Certifying the spin gap of a star with 4 arms in the Hubbard model

The five sites have one orbital each, and the four bonds are 1–2, 1–3, 1–4 and 1–5. The Hamiltonian is H = −t Σ hᵢⱼ + U Σ nᵢ↑nᵢ↓, where hᵢⱼ = Σσ (c†ᵢσ cⱼσ + h.c.) hops along a bond. Here t = 1 and U = 3, so energies are in units of t.

For three electrons in this finite lattice model, E(S) is the lowest energy with total spin S. Which spin lies lowest, and by how much?

Bounds are rounded outwards (lower ones down, upper ones up, after a tiny safety margin that can shift even round values). Gaps and percentages come from the rounded numbers.

The one-electron levels are ±2 and 0 (three times), so three free electrons leave an open shell, with one in the three orbitals at 0. That level is spanned by |2⟩ − |3⟩, |2⟩ − |4⟩ and |2⟩ − |5⟩.

S | multiplets | free electrons | E(S) ≤ (numerical eigenvector)
1/2 | 40 | −4.00 | −3.155
3/2 | 10 | −2.00 | −1.999

The trial states suggest Δ = E(3/2) − E(1/2) ≈ 1.156, but a positive lower bound on Δ needs a lower bound on E(3/2) above −3.155. We minimize ⟨H⟩ over moments for which ⟨A†B⟩ is a positive semidefinite matrix, and verify the dual solution in interval arithmetic. The sector enters as ⟨A†Z⟩ = 0 for Z = Σnᵢ − 3 and the total Sᶻ − S and S⁺, which annihilate a multiplet's top state. Operators that lead to an impossible sector are set to annihilate the state. Moments are averaged over the 24 permutations of the sites that preserve H. Rung 0 draws A and B from 1, cᵢσ, nᵢ, nᵢ↑nᵢ↓, cᵢ↑cᵢ↓ and the spins Sᵢ, and each later rung adds a family, all together with adjoints, spin-rotated images and i ↔ j.

rung | added | moments | seconds | E(1/2) ≥ | E(3/2) ≥ | Δ ≥ | Δ ≤
0 | – | 29 and 29 | 0.06 | −4.001 | −2.001 | 1.154 | 2.002
1 | nᵢ↓cᵢ↑ on the 5 sites | 39 and 39 | 0.07 | −3.231 | −2.001 | 1.154 | 1.232
2 | Sᶻᵢcⱼ↑ + S⁻ᵢcⱼ↓ on the 4 bonds | 54 and 54 | 0.1 | −3.177 | −2.001 | 1.154 | 1.178
3 | Sᶻᵢcₖ↑ + S⁻ᵢcₖ↓ on the 6 pairs i, k two bonds apart | 76 and 76 | 0.2 | −3.168 | −2.001 | 1.154 | 1.169
4 | c†ᵢσ cⱼσ′ and cᵢσ cⱼσ′ on the 4 bonds | 85 and 85 | 0.2 | −3.162 | −2.001 | 1.154 | 1.163

Rung 0 is the first to prove Δ > 0, and the last bracket is 0.78% as wide as the expected gap. So the ground state is a doublet, and these bounds put every other spin at least 1.154 higher. Here the sectors are small enough for verified Cholesky factorizations of H − E. With the numerical eigenvectors they give −3.1555 ≤ E(1/2) ≤ −3.1554 and −2.0001 ≤ E(3/2) ≤ −1.9999, so 1.1553 ≤ Δ ≤ 1.1556. The differences of each rung's two lower bounds, 1.230, 1.176, 1.167 and 1.161 from rung 1 on, are only estimates. At rung 4, a rotation-invariant mixture with only ⟨S²⟩ ≥ 15/4 has 42 moments and gives E(3/2) ≥ −2.081, a loss of 0.080. Keeping Sᶻ = 3/2 but dropping the condition on S⁺ gives −2.001, with no loss at these digits.

Some uncertified moments at rung 4, beside the symmetry-averaged trial states', are:

moment | S = 1/2, optimum | S = 1/2, trial | S = 3/2, optimum | S = 3/2, trial
⟨Sᶻ₁⟩ | −0.003 | −0.006 | 0.250 | 0.250
⟨Sᶻ₂⟩ | 0.126 | 0.126 | 0.312 | 0.312
⟨h₁₂⟩ | 0.915 | 0.914 | 0.500 | 0.500
electrons per orbital at −2.000 | 1.867 | 1.864 | 1.000 | 1.000
electrons per orbital at 0.000 | 0.365 | 0.367 | 0.667 | 0.667
electrons per orbital at 2.000 | 0.037 | 0.036 | 0.000 | 0.000

For other values of U the first rungs give these lower bounds on Δ.

U | E(1/2) ≤ | E(3/2) ≤ | difference | rung 1 | rung 2 | rung 3 | rung 4
−8 | −10.376 | −1.999 | 8.377 | 8.375 | 8.375 | 8.375 | 8.375
−2 | −5.139 | −1.999 | 3.140 | 3.138 | 3.138 | 3.138 | 3.138
1 | −3.623 | −1.999 | 1.624 | 1.622 | 1.622 | 1.622 | 1.622
2 | −3.351 | −1.999 | 1.352 | 1.350 | 1.350 | 1.350 | 1.350
4 | −3.011 | −1.999 | 1.012 | 1.010 | 1.010 | 1.010 | 1.010
8 | −2.700 | −1.999 | 0.701 | 0.699 | 0.699 | 0.699 | 0.699
16 | −2.488 | −1.999 | 0.489 | 0.487 | 0.487 | 0.487 | 0.487